Density-matrix bounds for FNCO as it twists about C–N, (6e, 6o)

The model geometry is planar Cs, with these bond lengths in Å: C–O 1.15; C–N 1.20; N–F 1.35. Angles: O–C–N 163°, F–N–C 132°. Dihedral: O–C–N–F 180°. From there the two halves turn rigidly about C–N, until the dihedral O–C–N–F is θ = 0°, 30°, 60°, 90°, 120°, 150° and 180°. At each point H is the Coulomb Hamiltonian of 6 electrons in the 6 natural orbitals of a singlet CASSCF/cc-pVDZ solution, with 12 inner orbitals kept full. This finite model is defined by its integrals in double precision, and its lower bounds say nothing about the continuum.

Orbitals at 180° (main atomic weights; outer means beyond the valence shells):
1: in-plane π(C–O, C–N); C 2p 33%, N 2p 32%, O 2p 23%
2: mixed π; N 2p 69%, C 2p 18%
3: nonbonding; O 2p 49%, N 2p 36%
4: in-plane π*(C–O, C–N); C 2p 49%, O 2p 23%
5: π*(C–O, C–N); C 2p 52%, N 2p 26%
6: outer

E(θ) is H's lowest singlet eigenvalue, in millihartree (mEh) from −266.505 hartree. The correlation energy will mean its depth below the restricted Hartree–Fock solution of H that is reached from Φ, the closed-shell determinant of these orbitals with most weight in that state. How do the lower bounds hold up along this path, and do MP2 or coupled cluster fall below them?

Energy bounds are rounded outwards (lower ones down, upper ones up), and MP2, CCSD and CCSD(T) energies towards E. The bounds' gaps, and the percentages that follow, come from the printed numbers.

⟨H⟩ is linear in the one- and two-electron density matrices (the moments), so its minimum under conditions that every state obeys is a lower bound, here certified in interval arithmetic. The minimizing moments are called the optimum. With annihilators a, occupations n = a†a and their total N, ⟨B†B⟩ ≥ 0 for any linear combination B of monomials aa (D), a†a† (Q) or a†a (G). For aaa (T1) or a†aa (T2), the three-electron terms cancel in ⟨B†B + BB†⟩ ≥ 0. The moments are spin-invariant, and obey the sum rules ⟨X(N − 6)⟩ = ⟨XS_z⟩ = 0 for X = 1 or a†a.

Full CI gives the trial state Ψ, which is numerically exact, so the gaps below are the lower bounds' own slack.
θ | natural occupations | weight of Φ | correlation energy | E ≤
0° | 1.97 1.96 1.94 0.07 0.04 0.01 | 0.94 | 86.7 | −67.125
30° | 1.97 1.96 1.94 0.07 0.04 0.01 | 0.94 | 86.6 | −68.390
60° | 1.97 1.95 1.95 0.06 0.05 0.01 | 0.94 | 86.2 | −71.736
90° | 1.97 1.95 1.95 0.06 0.05 0.01 | 0.94 | 85.6 | −76.245
120° | 1.97 1.95 1.95 0.06 0.05 0.01 | 0.94 | 85.4 | −81.201
150° | 1.97 1.96 1.95 0.06 0.04 0.01 | 0.94 | 85.9 | −85.520
180° | 1.97 1.96 1.95 0.06 0.04 0.01 | 0.94 | 86.2 | −87.214

Lower bounds, with each gap as a share of the correlation energy:
θ | DQ | DQG | DQG+T1 | DQG+T1+T2
0° | −233.7 (192%) | −70.68 (4.1%) | −68.435 (1.5%) | −67.294 (0.19%)
30° | −234.0 (191%) | −71.96 (4.1%) | −69.708 (1.5%) | −68.557 (0.19%)
60° | −237.5 (192%) | −75.35 (4.2%) | −73.095 (1.6%) | −71.904 (0.19%)
90° | −246.7 (199%) | −79.92 (4.3%) | −77.691 (1.7%) | −76.429 (0.21%)
120° | −260.7 (210%) | −84.99 (4.4%) | −82.805 (1.9%) | −81.421 (0.26%)
150° | −269.5 (214%) | −89.44 (4.6%) | −87.215 (2.0%) | −85.763 (0.28%)
180° | −272.2 (215%) | −91.17 (4.6%) | −88.925 (2.0%) | −87.463 (0.29%)
mean seconds | 0.08 | 0.2 | 0.3 | 1.9

Next is the DQG optimum, uncertified. An eigenvalue is the least value of a condition's mean square over B with coefficients of norm 1 (– if above −10⁻⁵).
θ | DQG gap | largest difference from Ψ's occupations | T1 eigenvalue | T2 eigenvalue | gap closed by T1
0° | 3.555 | 0.0049 | −0.0051 | −0.0079 | 63%
30° | 3.57 | 0.0049 | −0.0051 | −0.0079 | 63%
60° | 3.614 | 0.0050 | −0.0051 | −0.0078 | 62%
90° | 3.675 | 0.0050 | −0.0053 | −0.0080 | 61%
120° | 3.789 | 0.0046 | −0.0055 | −0.0081 | 58%
150° | 3.92 | 0.0046 | −0.0055 | −0.0077 | 57%
180° | 3.956 | 0.0046 | −0.0054 | −0.0074 | 57%

At 0°, Ψ has the leading weights |222000⟩ 0.938, |220200⟩ 0.022, |202020⟩ 0.013 (digits are occupations of that point's natural orbitals, in order). The DQG optimum violates T2, for example on orbitals 2 [mixed π], 4 [in-plane π*(C–O)] and 5 [π*(C–O, C–N)]. For B = a†₄↓a₅↑a₂↑ (braces are anticommutators), {B†, B} = n₂↑(1−n₄↓)n₅↑ + (1−n₂↑)n₄↓(1−n₅↑) = n₄↓ − n₂↑n₄↓ + n₂↑n₅↑ − n₄↓n₅↑ has the mean 0.001 in Ψ, but −0.003 in that optimum. Alone, this inequality, the better of two tried, gives E ≥ −70.50, closing 5.1% of the gap.

At 180°, where the DQG gap is largest in mEh, Ψ has the leading weights |222000⟩ 0.942, |220200⟩ 0.013, |202020⟩ 0.012. The DQG optimum violates T2, for example on orbitals 2 [mixed π], 4 [in-plane π*(C–O, C–N)] and 5 [π*(C–O, C–N)]. For B = a†₄↓a₅↑a₂↑, {B†, B} = n₂↑(1−n₄↓)n₅↑ + (1−n₂↑)n₄↓(1−n₅↑) = n₄↓ − n₂↑n₄↓ + n₂↑n₅↑ − n₄↓n₅↑ has the mean 0.001 in Ψ, but −0.002 in that optimum. Alone, this inequality gives E ≥ −91.05, closing 3.0% of the gap.

That optimum also violates T1, for example on orbitals 1 [in-plane π(C–O, C–N)], 2 [mixed π] and 5 [π*(C–O, C–N)]. For B = a₅↑a₂↑a₁↓, {B†, B} = n₁↓n₂↑n₅↑ + (1−n₁↓)(1−n₂↑)(1−n₅↑) = 1 − n₁↓ − n₂↑ − n₅↑ + n₁↓n₂↑ + n₁↓n₅↑ + n₂↑n₅↑ has the mean 0.0009 in Ψ, but −0.0010 in that optimum. Alone, this inequality gives E ≥ −91.13, closing 1.0% of the gap.

MP2, CCSD (iterated from the CISD amplitudes) and CCSD(T) are floating-point values for the same H, on the restricted Hartree–Fock solution that Φ relaxes to.
θ | HOMO–LUMO gap (hartree) | MP2 | CCSD | CCSD(T)
0° | 0.72 | −45.1 | −65.93 | −66.77
30° | 0.73 | −46.5 | −67.20 | −68.04
60° | 0.75 | −50.5 | −70.53 | −71.38
90° | 0.77 | −56.1 | −74.98 | −75.87
120° | 0.77 | −62.1 | −79.75 | −80.78
150° | 0.76 | −66.8 | −83.93 | −85.08
180° | 0.76 | −68.5 | −85.59 | −86.77
All the values shown lie above the upper bounds, and so above E.

One point's lower bound and another's upper bound enclose E(0°) − E(180°), which the trial energies put at 20.089.
conditions | at least | at most | width over that
DQG | −70.68 − (−87.214) = 16.534 | −67.125 − (−91.17) = 24.045 | 37%
DQG+T1 | −68.435 − (−87.214) = 18.779 | −67.125 − (−88.925) = 21.8 | 15%
DQG+T1+T2 | −67.294 − (−87.214) = 19.92 | −67.125 − (−87.463) = 20.338 | 2.1%
DQG+T1+T2 proves that 180° is the lowest of these points in this orbital space, whereas DQG+T1 cannot rule out 150°.